Two-dimensional Be³⁺ at 0.6 bohr from a hard wall, in an electric field of 6, odd in x: a lower bound from the local energy, built term by term

An electron moves in the xz plane at distance r from a nucleus of charge 4 fixed at the origin. An electric field of 6 is parallel to z. A hard wall confines it to z ≥ −0.6. E is the lowest level that is odd in x. In atomic units
  H = −∇²/2 + V, with V = 6z − 4/r.
A large variational calculation gives E ≈ −2.40351 (computed). The task is to prove a lower bound without a basis set.

The configurations are |z| ≤ r with z ≥ −0.6. The lowest state is unique and has no nodes beyond those that its symmetry forces, so it is χ times a function of r and z, where χ = x. As ∇²χ = 0, ∇²(χf) = χΔf, where Δf = ∇²f + 2∇χ·∇f/χ. Then
  |∇r|² = 1, |∇z|² = 1, ∇r·∇z = z/r, Δr = 3/r, Δz = 0.

The local energy of φ = χ exp(−S) is
  W = Hφ/φ = V + ΔS/2 − |∇S|²/2.
For any state ψ of this form, integration by parts gives ⟨ψ|H − W|ψ⟩ = ∫|∇ψ − ψ∇φ/φ|²/2 ≥ 0, so E ≥ inf W (Barta's inequality). Here S must be finite inside the region. It may have cusps, but no kink across a line, which would add a delta function to W. W is concave in the coefficients of S, so optimizing them is a convex problem with one constraint for each configuration, and only a few constraints are active. Adding a multiple of f to S changes W at the rate Δf/2 − ∇S·∇f. It can raise the best bound by at most its coefficient times the sum of these rates, weighted by the active constraints' Lagrange multipliers. Limits are for ε → 0⁺. Where W diverges, the constraint is that its leading coefficient is not negative, and the rates are those of that coefficient. The rates use the printed coefficients. Multipliers and optimized values are only computed. The multipliers add up to 1, apart from those where W diverges, and negligible ones are left out. “Proved” means that W ≥ the bound, with its denominators cleared, was verified rigorously for all configurations by Bernstein subdivision. Proved bounds are rounded down, and the gaps and their percentages come from the bounds and E as printed.

Start with S = αr + βz + γ ln(0.6 + z), for which
  W = (3α − 8)/(2r) − α²/2 + 6z − γ/(2(0.6 + z)²) − (β + γ/(0.6 + z))²/2 − αz(β + γ/(0.6 + z))/r.
With γ = −0.5, β = 1.33 and α = 2.8, E ≥ −3.63 is proved, which leaves a gap of 1.2 to the computed E.
At the optimum, the active constraints are:
  (1) r = 0.28, z = 0.28 (along +z): multiplier 0.38
  (2) r = 0.38, z = −0.38 (along −z): multiplier 0.36
  (3) r = 1/ε + 0.14, z = −0.14 (far away, at 90° to +z): W → −α²/2 − β²/2 − 50βγ/23 − 1250γ²/529 − 1250γ/529 − 21/25, multiplier 0.26
Constraint (1) lies on r = z, where
  W = (3α − 8)/(2z) + 6z − γ/(2(0.6 + z)²) − (α + β + γ/(0.6 + z))²/2.

Each new term comes from a scan of simple ones, with constants sized from the variational wave function. Every candidate in turn is added, with all the coefficients roughly optimized, and one is picked by how much of the gap it closes, with a penalty for a long Δf. The other candidates shown are sampled afterwards, favouring those that gain, but leaving out any that beat it or nearly tie. Pairs of the candidates shown are tried too, though some may be skipped. A pair is kept only if it looks clearly better than those tried that include the term picked and have no tiny coefficient. The search also tries dropping a term that it added earlier, or changing any constant in it. These tries are reported only when they are adopted.

Round 1. About 45 candidates are tried for a term δf, including these:
  f = z/(0.2 + r)², Δf = 6z/(0.2 + r)⁴ − 10z/(r(0.2 + r)³).
  f = z/(0.2 + r), Δf = 2z/(0.2 + r)³ − 5z/(r(0.2 + r)²).
  f = 1/(0.5 + r + z), Δf = −3/(r(0.5 + r + z)²) + 4/(0.5 + r + z)³ + 4z/(r(0.5 + r + z)³).
  f = z²/r, Δf = 2/r − 5z²/r³.
  f = z²/(0.2 + r²), Δf = 2/(0.2 + r²) − 16z²/(0.2 + r²)² + 8r²z²/(0.2 + r²)³.
With all the coefficients optimized again:
  f | rates at (1), (2), (3) | weighted sum | best δ | bound
  z/(0.2 + r)² | −27, 12, 0 | −5.9 | −0.014 | −3.57
  z/(0.2 + r) | −11, 7.7, 0 | −1.4 | −0.049 | −3.58
  1/(0.5 + r + z) | 4.9, −16, 0 | −3.9 | −0.10 | −3.37
  z²/r | −8.9, −7.7, 0 | −6.2 | −0.21 | −2.96
  z²/(0.2 + r²) | −8.5, −9.6, 0 | −6.7 | −0.18 | −2.92
Keep z²/(0.2 + r²), so that S = αr + βz + γ ln(0.6 + z) + δz²/(0.2 + r²).
With δ = −0.2, γ = −0.83, β = 1.78 and α = 2.8, E ≥ −2.95 is proved, which leaves a gap of 0.55.
At the optimum, the active constraints are:
  (1) r = 0.368, z = 0.077 (at 78° to +z): multiplier 0.69
  (2) r = 1/ε + 0.05, z = −0.05 (far away, at 90° to +z): W → −α²/2 − β²/2 − 20βγ/11 − 200γ²/121 − 200γ/121 − 3/10, multiplier 0.18
  (3) r = 0.435, z = −0.435 (along −z): multiplier 0.13
Constraint (2) lies on r = 1/ε − z, where
  W → −α²/2 + 6z − γ/(2(0.6 + z)²) − (β + γ/(0.6 + z))²/2.

Round 2. About 45 candidates are tried for a term ηf, including these:
  f = z/(0.5 + r), Δf = 2z/(0.5 + r)³ − 5z/(r(0.5 + r)²).
  f = 1/(0.2 + r + z), Δf = −3/(r(0.2 + r + z)²) + 4/(0.2 + r + z)³ + 4z/(r(0.2 + r + z)³).
  f = ln(0.2 + z²), Δf = 2/(0.2 + z²) − 4z²/(0.2 + z²)².
  f = ln(0.05 + z²), Δf = 2/(0.05 + z²) − 4z²/(0.05 + z²)².
  f = z³/(0.5 + r)³, Δf = 6z/(0.5 + r)³ − 27z³/(r(0.5 + r)⁴) + 12z³/(0.5 + r)⁵.
  f = z²/r.
With all the coefficients optimized again:
  f | rates at (1), (2), (3) | weighted sum | best η | bound
  z/(0.5 + r) | −1.5, 0, 5.7 | −0.29 | −0.26 | −2.88
  1/(0.2 + r + z) | 8.7, 0, −86 | −5.2 | −0.015 | −2.86
  ln(0.2 + z²) | 3.8, 5.0, −13 | 1.8 | 0.086 | −2.81
  ln(0.05 + z²) | 11, 18, −24 | 7.7 | 0.014 | −2.86
  z³/(0.5 + r)³ | 0.31, 0, 3.2 | 0.63 | 0.28 | −2.77
  z²/r | 2.1, 0, −9.3 | 0.24 | 0.027 | −2.91
Keep z³/(0.5 + r)³, so that S = αr + βz + γ ln(0.6 + z) + δz²/(0.2 + r²) + ηz³/(0.5 + r)³.
With η = 0.3, δ = −0.17, γ = −0.87, β = 1.8 and α = 2.77, E ≥ −2.78 is proved, which leaves a gap of 0.38.
At the optimum, the active constraints are:
  (1) r = 0.428, z = −0.016 (at 92° to +z): multiplier 0.74
  (2) r = 0.54, z = 0.54 (along +z): multiplier 0.11
  (3) r = 0.45, z = −0.45 (along −z): multiplier 0.09
  (4) r = 1/ε + 0.05, z = −0.05 (far away, at 90° to +z): W → −α²/2 − β²/2 − 20βγ/11 − 200γ²/121 − 200γ/121 − 3/10, multiplier 0.06
Constraint (3) lies on r = −z, where
  W = (8 − 3α)/(2z) + 6z + 24ηz/(1 − 2z)³ + 216ηz²/(1 − 2z)⁴ + 192ηz³/(1 − 2z)⁵ + δ/(0.2 + z²) − 8δz²/(0.2 + z²)² + 4δz⁴/(0.2 + z²)³ − γ/(2(0.6 + z)²) − (α − β − 24ηz²/(1 − 2z)³ − 48ηz³/(1 − 2z)⁴ − 2δz/(0.2 + z²) + 2δz³/(0.2 + z²)² − γ/(0.6 + z))²/2.

Round 3. About 40 candidates are tried for a term ζf, including these:
  f = ln(0.2 + z²).
  f = z²/(0.2 + r)², Δf = 2/(0.2 + r)² − 14z²/(r(0.2 + r)³) + 6z²/(0.2 + r)⁴.
  f = z²/(0.5 + r²), Δf = 2/(0.5 + r²) − 16z²/(0.5 + r²)² + 8r²z²/(0.5 + r²)³.
  f = z²/(0.5 + r)², Δf = 2/(0.5 + r)² − 14z²/(r(0.5 + r)³) + 6z²/(0.5 + r)⁴.
  f = ln(0.1 + r² − z²), Δf = 6/(0.1 + r² − z²) − 4r²/(0.1 + r² − z²)² + 4z²/(0.1 + r² − z²)².
  f = 1/(0.2 + r − z), Δf = −3/(r(0.2 + r − z)²) + 4/(0.2 + r − z)³ − 4z/(r(0.2 + r − z)³).
  f = ln(0.2 + r), Δf = 3/(r(0.2 + r)) − 1/(0.2 + r)².
With all the coefficients optimized again:
  f | rates at (1), (2), (3), (4) | weighted sum | best ζ | bound
  ln(0.2 + z²) | 5.0, −8.7, −14, 4.9 | 1.8 | 0.058 | −2.70
  z²/(0.2 + r)² | 2.55, −6.59, −9.94, 0 | 0.27 | no gain (meaning under about 1% of what is left to gain)
  z²/(0.5 + r²) | 1.47, −5.02, −7.28, 0 | −0.12 | no gain
  z²/(0.5 + r)² | 1.17, −3.50, −5.22, 0 | 0.011 | no gain
  ln(0.1 + r² − z²) | −2.3, 30, 30, 0 | 4.3 | 0.037 | −2.71
  1/(0.2 + r − z) | 5.4, −69, 11, 0 | −2.6 | −0.0035 | −2.76
  ln(0.2 + r) | −0.079, −2.2, −6.0, 0 | −0.84 | −0.011 | −2.77
Keep ln(0.2 + z²), so that S = αr + βz + γ ln(0.6 + z) + δz²/(0.2 + r²) + ηz³/(0.5 + r)³ + ζ ln(0.2 + z²).
With ζ = 0.06, η = 0.3, δ = −0.27, γ = −0.875, β = 1.816 and α = 2.82, E ≥ −2.71 is proved, which leaves a gap of 0.31.

So far, S = 2.82r + 1.816z − 0.875 ln(0.6 + z) − 0.27z²/(0.2 + r²) + 0.3z³/(0.5 + r)³ + 0.06 ln(0.2 + z²)
gives E ≥ −2.71. The gap is 25% of the first one. Optimized, all the terms give −2.70, and leaving out one that was added earlier would give:
  without z²/(0.2 + r²): −3.20
  without z³/(0.5 + r)³: −2.81

The search went further. Those steps are left out, as each gained little or was not proved, but they did lead to a better bound. The best one proved is E ≥ −2.66, which leaves a gap of 0.26, and comes from
  S = 2.725r + 1.88z − 0.92 ln(0.6 + z) − 0.24z²/(0.2 + r²) + 0.39z³/(0.5 + r)³ + 0.05 ln(0.2 + z²) + 0.12 ln(1 + r² − z²).